Exactly solvable pieces for the spin-1 Heisenberg model on the bilayer J₁–J₂ square lattice, J = (1, 1, 1)

Spins 1 sit on the infinite bilayer J₁–J₂ square lattice. Its 2D cell has two sites (A1, A2), and A1(1,0) is A1 shifted by (1,0) cells. Each cell's nine bonds form three symmetry classes:
class 1, J₁ = 1: A1–A1(1,0), A1–A1(0,1), A2–A2(1,0), A2–A2(0,1) (in a layer, making separate nets)
class 2, J₂ = 1: A1–A1(1,1), A1–A1(1,−1), A2–A2(1,1), A2–A2(1,−1) (in a layer, making separate nets)
class 3, J₃ = 1: A1–A2 (rungs, making dimers)
H = Σ J Sᵢ·Sⱼ counts each bond once, with ħ = 1. Bound the ground-state energy per site, e.

Decimal bounds are rounded outwards (lower ones down, upper ones up). Gaps and percentages come from the printed numbers.

Let cₖ be the mean of ⟨S·S⟩ over class k. The classes have 2, 2 and 1/2 bonds per site, so e = 2c₁ + 2c₂ + (1/2)c₃. An operator inequality on a small piece, averaged over its symmetry copies, constrains c₁, c₂ and c₃ in any state. Minimizing e under such constraints gives a lower bound. A piece's sites are numbered as listed, and a sum of spins shares its letter with its quantum number.

Single bonds allow −2 ≤ c₁, c₂, c₃ ≤ 1, so e ≥ −9, with the optimum c = (−2, −2, −2).

Stars.
(a) On the nine-arm star {A1, A2, A1(1,0), A1(−1,0), A1(0,1), A1(0,−1), A1(1,1), A1(1,−1), A1(−1,1), A1(−1,−1)}, K = S₂+…+S₁₀ and T = S₁+K give S₁·K = (1/2)T(T+1) − (1/2)K(K+1) − 1, with minimum −10 at (K, T) = (9, 8) (next −9 at (8, 7), then −8 at (7, 6)). Its bonds 1–3, 1–4, 1–5, 1–6 (class 1), 1–7, 1–8, 1–9, 1–10 (class 2) and 1–2 (class 3) give 4c₁ + 4c₂ + c₃ ≥ −10, which the last optimum's −18 violates.
By (a), e = (1/2)(4c₁ + 4c₂ + c₃) ≥ −5, now at c = (−1, −5/4, −1).

Simplices.
(b) On the tetrahedron {A1, A1(1,0), A1(0,−1), A1(1,−1)}, T = S₁+S₂+S₃+S₄ gives S₁·S₂ + S₁·S₃ + S₁·S₄ + S₂·S₃ + S₂·S₄ + S₃·S₄ = (1/2)T(T+1) − 4, with minimum −4 at T = 0 (next −3 at 1, then −1 at 2). Its bonds 1–2, 1–3, 2–4, 3–4 (class 1) and 1–4, 2–3 (class 2) give 4c₁ + 2c₂ ≥ −4, which the last optimum's −13/2 violates.
The new optimum also rests on a piece of an earlier kind.
(c) On the five-arm star {A1, A2, A1(1,1), A1(1,−1), A1(−1,1), A1(−1,−1)}, K = S₂+…+S₆ and T = S₁+K give S₁·K = (1/2)T(T+1) − (1/2)K(K+1) − 1, with minimum −6 at (K, T) = (5, 4) (next −5 at (4, 3), then −4 at (3, 2)). Its bonds 1–3, 1–4, 1–5, 1–6 (class 2) and 1–2 (class 3) give 4c₂ + c₃ ≥ −6, which the last optimum's −6 just meets.
By c₃ ≥ −2, (c) and (b), e = (1/4)c₃ + (1/4)(4c₂ + c₃) + (1/2)(4c₁ + 2c₂) ≥ −1/2 − 3/2 − 2 = −4, now at c = (−1/2, −1, −2).

Complete multipartite pieces gain nothing, as c = (−1/2, −1, −2) still satisfies all 6 inequalities kept for these pieces, which aren't listed here.

Pieces with weighted inner bonds.
(d) On the 5-site piece {A1, A2, A1(1,0), A1(0,1), A1(1,1)}, K = S₃+S₄+S₅, L = S₂+K and T = S₁+L give 2S₁·L + S₃·S₄ + S₃·S₅ + S₄·S₅ = T(T+1) − L(L+1) + (1/2)K(K+1) − 5, with minimum −8 at (K, L, T) = (1, 2, 1) and (2, 3, 2) (next −7 at (0, 1, 0) and (3, 4, 3)). Its bonds 1–3, 1–4, 3–5, 4–5 (class 1), 1–5, 3–4 (class 2) and 1–2 (class 3), counted with their weights, give 6c₁ + 3c₂ + 2c₃ ≥ −8, which the last optimum's −10 violates.
(e) On the 6-site piece {A1, A1(1,0), A1(0,1), A1(1,1), A1(0,−1), A1(1,−1)}, K = S₃+S₄, L = S₅+S₆, M = K+L and T = S₁+S₂+M give S₁·S₂ + S₁·M + S₂·M + S₅·S₆ + S₃·S₄ = (1/2)T(T+1) − (1/2)M(M+1) + (1/2)L(L+1) + (1/2)K(K+1) − 6, with minimum −7 at (K, L, M, T) = (1, 1, 2, 0), (1, 2, 3, 1) and (2, 2, 4, 2) (next −6), up to swapping like groups of sites. Its seven class-1 and four class-2 bonds give 7c₁ + 4c₂ ≥ −7, which the last optimum's −15/2 violates.
By (c), (d) and (e), e = (27/118)(4c₂ + c₃) + (8/59)(6c₁ + 3c₂ + 2c₃) + (10/59)(7c₁ + 4c₂) ≥ −81/59 − 64/59 − 70/59 = −215/59, now at c = (−19/59, −70/59, −74/59).

Trial states give upper bounds.
Put A2 down and A1 up, reversing with each step along the second axis. Then 2 of 4, 4 of 4 and 1 of 1 bonds are antiparallel, so c = (0, −1, −1) and e ≤ −5/2 = −2.5.
On each antiparallel bond, with i up and j down, now apply exp(−2iθ SˣᵢSʸⱼ), and write s = sin θ, u = cos θ. These gates commute, and a partner of spin S shortens a site's mean spin by u^(2S). Summing 2S over a site's partners gives m = 14. With g = uᵐ⁻¹, a gated bond's ⟨S·S⟩ is multiplied by gᵢgⱼ + s(gᵢ + gⱼ), and any other's by u^(2S) for each partner that its ends don't share:
  c₁ = (1/2)u¹² − (1/2)u²⁶ − su¹³
  c₂ = −u²⁶ − 2su¹³
  c₃ = −u²⁶ − 2su¹³
At s = 0.08, c ≈ (−0.05559, −1.07338, −1.07338) and e ≤ −2.7946.

Each row keeps the pieces above it, except in the last column. Gaps run from the exact fractions above to the −2.7946 of the gated state, relative to its magnitude.
pieces added | inequalities kept for these pieces (the strongest for each left side) | e ≥ | gap | e ≥ from these and single bonds
single bonds | 6 | −9.0000 | 222% | −9.0000
stars | 19 | −5.0000 | 79% | −5.0000
simplices | 1 | −4.0000 | 43% | −5.0000
complete multipartite pieces | 6 | −4.0000 | 43% | −5.8750
pieces with weighted inner bonds | 107 | −3.6441 | 30% | −3.6908
The last column also rests on:
  2c₁ + 2c₃ ≥ −6, from equal weights on the square {A1, A2(1,0), A2, A1(1,0)} (opposite corners first)
  2c₂ + 2c₃ ≥ −6, from equal weights on the square {A1, A2(1,1), A2, A1(1,1)} (opposite corners first)
  4c₁ + 4c₂ ≥ −10, from equal weights on the complete bipartite graph of 2 + 4 sites {A1, A1(1,0), A1(0,1), A1(0,−1), A1(1,1), A1(1,−1)}
  5c₁ + 6c₂ + 3c₃ ≥ −13, from weights 3 (1–2, 1–3, 1–4, 1–5) and 1 (3–4, 3–5) on the 5-site piece {A1, A2, A1(1,0), A1(1,1), A1(1,−1)}
  4c₁ + 8c₂ ≥ −11, from weights 1 (1–2, 1–3, 1–4, 1–5, 1–6, 1–7, 1–8, 1–9, 6–8, 6–9, 7–8, 7–9) on the 9-site piece {A1, A1(1,1), A1(1,−1), A1(−1,1), A1(−1,−1), A1(1,0), A1(−1,0), A1(0,1), A1(0,−1)}
  for simplices, e = c₂ + (1/2)c₃ + (1/2)(4c₁ + 2c₂) ≥ −2 − 1 − 2 = −5
  for complete multipartite pieces, e = (1/8)(2c₁ + 2c₃) + (1/8)(2c₂ + 2c₃) + (7/16)(4c₁ + 4c₂) ≥ −3/4 − 3/4 − 35/8 = −47/8
  for pieces with weighted inner bonds, e = (4/19)(6c₁ + 3c₂ + 2c₃) + (1/38)(5c₁ + 6c₂ + 3c₃) + (23/152)(4c₁ + 8c₂) ≥ −32/19 − 13/38 − 253/152 = −561/152
Of the inequalities kept in all rows together, 123 aren't printed above, as no bound in the table needs them.

So −3.6441 ≤ e ≤ −2.7946. The gated state leaves slack 0.6331 in (c), 2.2996 in (d) and 2.3174 in (e). Multiplied by 27/118, 8/59 and 10/59, that is 17%, 37% and 46% of the gap of 0.8495. With e ≤ −2.7946, single bonds and the lettered inequalities force −0.826 ≤ c₁ ≤ 0.103; −1.750 ≤ c₂ ≤ −0.305.

Varying J₂ alone also uses:
  8c₁ + 2c₂ + 2c₃ ≥ −10, from weights 2 (1–2, 1–3, 1–4, 1–5, 1–6) and 1 (3–4, 5–6) on the 6-site piece {A1, A2, A1(1,0), A1(0,−1), A1(−1,0), A1(0,1)}
  38c₁ + 20c₂ ≥ −36, from weights 6 (1–2, 3–4, 5–6) and 5 (1–3, 1–4, 1–5, 1–6, 2–3, 2–4, 2–5, 2–6) on the 6-site piece {A1, A1(1,0), A1(0,1), A1(1,1), A1(0,−1), A1(1,−1)}
  8c₁ + 12c₂ ≥ −17, from weights 2 (1–2, 1–3, 1–4, 1–5, 1–6, 1–7, 1–8, 1–9) and 1 (6–8, 6–9, 7–8, 7–9) on the 9-site piece {A1, A1(1,1), A1(1,−1), A1(−1,1), A1(−1,−1), A1(1,0), A1(−1,0), A1(0,1), A1(0,−1)}
The bound is then a broken line:
J₂ | optimal c | e ≥
0 to 1/4 | (−1, 1, −2) | −3 + 2J₂
1/4 to 77/152 | (−38/39, 2/39, −15/13) | −197/78 + (4/39)J₂
77/152 to 29/56 | (−1/3, −7/6, −5/4) | −31/24 − (7/3)J₂
29/56 to 11/7 | (−19/59, −70/59, −74/59) | −75/59 − (140/59)J₂
11/7 to 2 | (−4/13, −63/52, −15/13) | −31/26 − (63/26)J₂